Sharing the field among bonds: the XYZ model in a field on a star with five arms

Each site has a spin ½ with Pauli matrices X, Y, Z, and a string is a product of these. Enclose the lowest eigenvalue E₀ of
  (a) H = −3X₁X₂ − 2Y₁Y₂ − 3X₁X₃ − 2Y₁Y₃ − 4X₁X₄ − 2Y₁Y₄ − 3X₁X₅ − 2Y₁Y₅ − 4X₁X₆ − 2Y₁Y₆ − Z₁ − 6Z₂ − 6Z₃ − 6Z₄ − 6Z₅ − 6Z₆
  (b) H = −3X₁X₂ − Y₁Y₂ − 3X₁X₃ − Y₁Y₃ − 3X₁X₄ − Y₁Y₄ − 3X₁X₅ − Y₁Y₅ − 3X₁X₆ − Y₁Y₆ − Z₁ − 6Z₂ − 6Z₃ − 6Z₄ − 6Z₅ − 6Z₆
  (c) H = −4X₁X₂ − Y₁Y₂ − 3X₁X₃ + Z₁Z₃ − 3X₁X₄ + Z₁Z₄ − 8X₁X₅ − 2Y₁Y₅ − 4X₁X₆ − Y₁Y₆ − 12Z₁ − 2Z₂ − 2Z₃ − 2Z₄ − 4Z₅ − 2Z₆
  (d) H = −17X₁X₂ − 7Y₁Y₂ + Z₁Z₂ − 17X₁X₃ − 7Y₁Y₃ + Z₁Z₃ − 8X₁X₄ − 3Y₁Y₄ + Z₁Z₄ − 8X₁X₅ − 3Y₁Y₅ + Z₁Z₅ − 17X₁X₆ − 7Y₁Y₆ + Z₁Z₆ − 48Z₁ − 12Z₂ − 12Z₃ − 6Z₄ − 6Z₅ − 12Z₆

Bounds are rounded outwards (lower ones down, upper ones up). Percentages come from the rounded numbers as printed.

(a) Giving each term its own lowest eigenvalue, E₀ ≥ −58. On one bond, ZZ = q = ±1 is conserved, so YY = −qXX and the second Z is q times the first. That leaves two anticommuting strings, so xXX + yYY + zZZ with fields −b and −b′ has the lowest level qz − √((x − qy)² + (b + qb′)²), listed below for q = 1 and then −1. Each site's field may be divided among its bonds so as to raise the total. Split H into the left sides of
  −3X₁X₂ − 2Y₁Y₂ − Z₁ − 6Z₂ ≥ min(−√(1² + 7²), −√(5² + 5²)) = −5√2
  −3X₁X₃ − 2Y₁Y₃ − (1/2)Z₁ − 6Z₃ ≥ min(−√(1² + (13/2)²), −√(5² + (11/2)²)) = −√221/2
  −4X₁X₄ − 2Y₁Y₄ + (1/2)Z₁ − 6Z₄ ≥ min(−√(2² + (11/2)²), −√(6² + (13/2)²)) = −√313/2
  −3X₁X₅ − 2Y₁Y₅ − (1/2)Z₁ − 6Z₅ ≥ −√221/2
  −4X₁X₆ − 2Y₁Y₆ + (1/2)Z₁ − 6Z₆ ≥ −√313/2
So E₀ ≥ −5√2 − √221 − √313 ≥ −39.6290.

For an upper bound, take these blocks side by side (unnormalized, with Z = 1 on ↑):
  4|↑↑↑⟩ + 2|↑↑↓⟩ + 2|↑↓↑⟩ + 5|↓↑↑⟩ + |↓↑↓⟩ + |↓↓↑⟩ on sites 1, 4 and 6, with ⟨X₁⟩ = 16/17, ⟨Y₁⟩ = 0, ⟨Z₁⟩ = −1/17, ⟨Z₄⟩ = ⟨Z₆⟩ = 41/51, ⟨X₁X₄⟩ = ⟨X₁X₆⟩ = 28/51, ⟨Y₁Y₄⟩ = ⟨Y₁Y₆⟩ = 4/17
  4|↑⟩ + |↓⟩ on site 2, with ⟨X₂⟩ = 8/17, ⟨Y₂⟩ = 0, ⟨Z₂⟩ = 15/17
  4|↑⟩ + |↓⟩ on site 3, with ⟨X₃⟩ = 8/17, ⟨Y₃⟩ = 0, ⟨Z₃⟩ = 15/17
  4|↑⟩ + |↓⟩ on site 5, with ⟨X₅⟩ = 8/17, ⟨Y₅⟩ = 0, ⟨Z₅⟩ = 15/17
A term's mean is the product of its parts' means in the blocks. This gives ⟨H⟩ = −3·(16/17)·(8/17) − 3·(16/17)·(8/17) − 4·(28/51) − 2·(4/17) − 3·(16/17)·(8/17) − 4·(28/51) − 2·(4/17) + 1/17 − 6·(15/17) − 6·(15/17) − 6·(41/51) − 6·(15/17) − 6·(41/51) ≤ −34.7900.

Hence −39.6290 ≤ E₀ ≤ −34.7900, a gap of 14% of the trial energy's depth below the spectrum's mean (at 0). Numerically (uncertified) E₀ ≈ −37.3110, so the upper bound has 52% of the slack.

(b) Term by term, E₀ ≥ −51. Split H into the left sides of
  −3X₁X₂ − Y₁Y₂ − (1/2)Z₁ − 6Z₂ ≥ min(−√(2² + (13/2)²), −√(4² + (11/2)²)) = −√185/2
  −3X₁X₃ − Y₁Y₃ − (1/2)Z₁ − 6Z₃ ≥ −√185/2
  −3X₁X₄ − Y₁Y₄ − 6Z₄ ≥ min(−√(2² + 6²), −√(4² + 6²)) = −2√13
  −3X₁X₅ − Y₁Y₅ − 6Z₅ ≥ −2√13
  −3X₁X₆ − Y₁Y₆ − 6Z₆ ≥ −2√13
So E₀ ≥ −6√13 − √185 ≥ −35.2348.

For an upper bound, take these blocks side by side:
  7|↑↑↑⟩ + 2|↑↑↓⟩ + 2|↑↓↑⟩ + 7|↓↑↑⟩ + |↓↑↓⟩ + |↓↓↑⟩ on sites 1, 3 and 4, with ⟨X₁⟩ = 53/54, ⟨Y₁⟩ = 0, ⟨Z₁⟩ = 1/18, ⟨Z₃⟩ = ⟨Z₄⟩ = 49/54, ⟨X₁X₃⟩ = ⟨X₁X₄⟩ = 7/18, ⟨Y₁Y₃⟩ = ⟨Y₁Y₄⟩ = 7/54
  4|↑⟩ + |↓⟩ on site 2, with ⟨X₂⟩ = 8/17, ⟨Y₂⟩ = 0, ⟨Z₂⟩ = 15/17
  4|↑⟩ + |↓⟩ on site 5, with ⟨X₅⟩ = 8/17, ⟨Y₅⟩ = 0, ⟨Z₅⟩ = 15/17
  4|↑⟩ + |↓⟩ on site 6, with ⟨X₆⟩ = 8/17, ⟨Y₆⟩ = 0, ⟨Z₆⟩ = 15/17
This gives ⟨H⟩ = −3·(53/54)·(8/17) − 3·(7/18) − 7/54 − 3·(7/18) − 7/54 − 3·(53/54)·(8/17) − 3·(53/54)·(8/17) − 1/18 − 6·(15/17) − 6·(49/54) − 6·(49/54) − 6·(15/17) − 6·(15/17) ≤ −33.5762.

Hence −35.2348 ≤ E₀ ≤ −33.5762, a gap of 4.9% of the trial energy's depth below the spectrum's mean (at 0). Numerically E₀ ≈ −34.5781, so the upper bound has 60% of the slack.

(c) Term by term, E₀ ≥ −52. Split H into the left sides of
  −4X₁X₂ − Y₁Y₂ − 2Z₁ − 2Z₂ ≥ min(−√(3² + 4²), −√(5² + 0²)) = −5
  −3X₁X₃ + Z₁Z₃ − 2Z₁ − 2Z₃ ≥ min(1 − √(3² + 4²), −1 − √(3² + 0²)) = −4
  −3X₁X₄ + Z₁Z₄ − 2Z₁ − 2Z₄ ≥ −4
  −8X₁X₅ − 2Y₁Y₅ − 4Z₁ − 4Z₅ ≥ min(−√(6² + 8²), −√(10² + 0²)) = −10
  −4X₁X₆ − Y₁Y₆ − 2Z₁ − 2Z₆ ≥ −5
So E₀ ≥ −28.

Both values of q tie on every bond, as these fields are tuned to make a product state exact. With ⟨Z⟩ = 1/2 and ⟨X⟩ = √3/2 on every site, ⟨H⟩ = −22·(3/4) + 2·(1/4) − 24·(1/2) = −28. The bounds meet, so E₀ = −28.

(d) Term by term, E₀ ≥ −195. Split H into the left sides of
  −17X₁X₂ − 7Y₁Y₂ + Z₁Z₂ − 12Z₁ − 12Z₂ ≥ min(1 − √(10² + 24²), −1 − √(24² + 0²)) = −25
  −17X₁X₃ − 7Y₁Y₃ + Z₁Z₃ − 12Z₁ − 12Z₃ ≥ −25
  −8X₁X₄ − 3Y₁Y₄ + Z₁Z₄ − 6Z₁ − 6Z₄ ≥ min(1 − √(5² + 12²), −1 − √(11² + 0²)) = −12
  −8X₁X₅ − 3Y₁Y₅ + Z₁Z₅ − 6Z₁ − 6Z₅ ≥ −12
  −17X₁X₆ − 7Y₁Y₆ + Z₁Z₆ − 12Z₁ − 12Z₆ ≥ −25
So E₀ ≥ −99.

With ⟨Z⟩ = 2/3 and ⟨X⟩ = √5/3 on every site, ⟨H⟩ = −67·(5/9) + 5·(4/9) − 96·(2/3) = −99. The bounds meet, so E₀ = −99.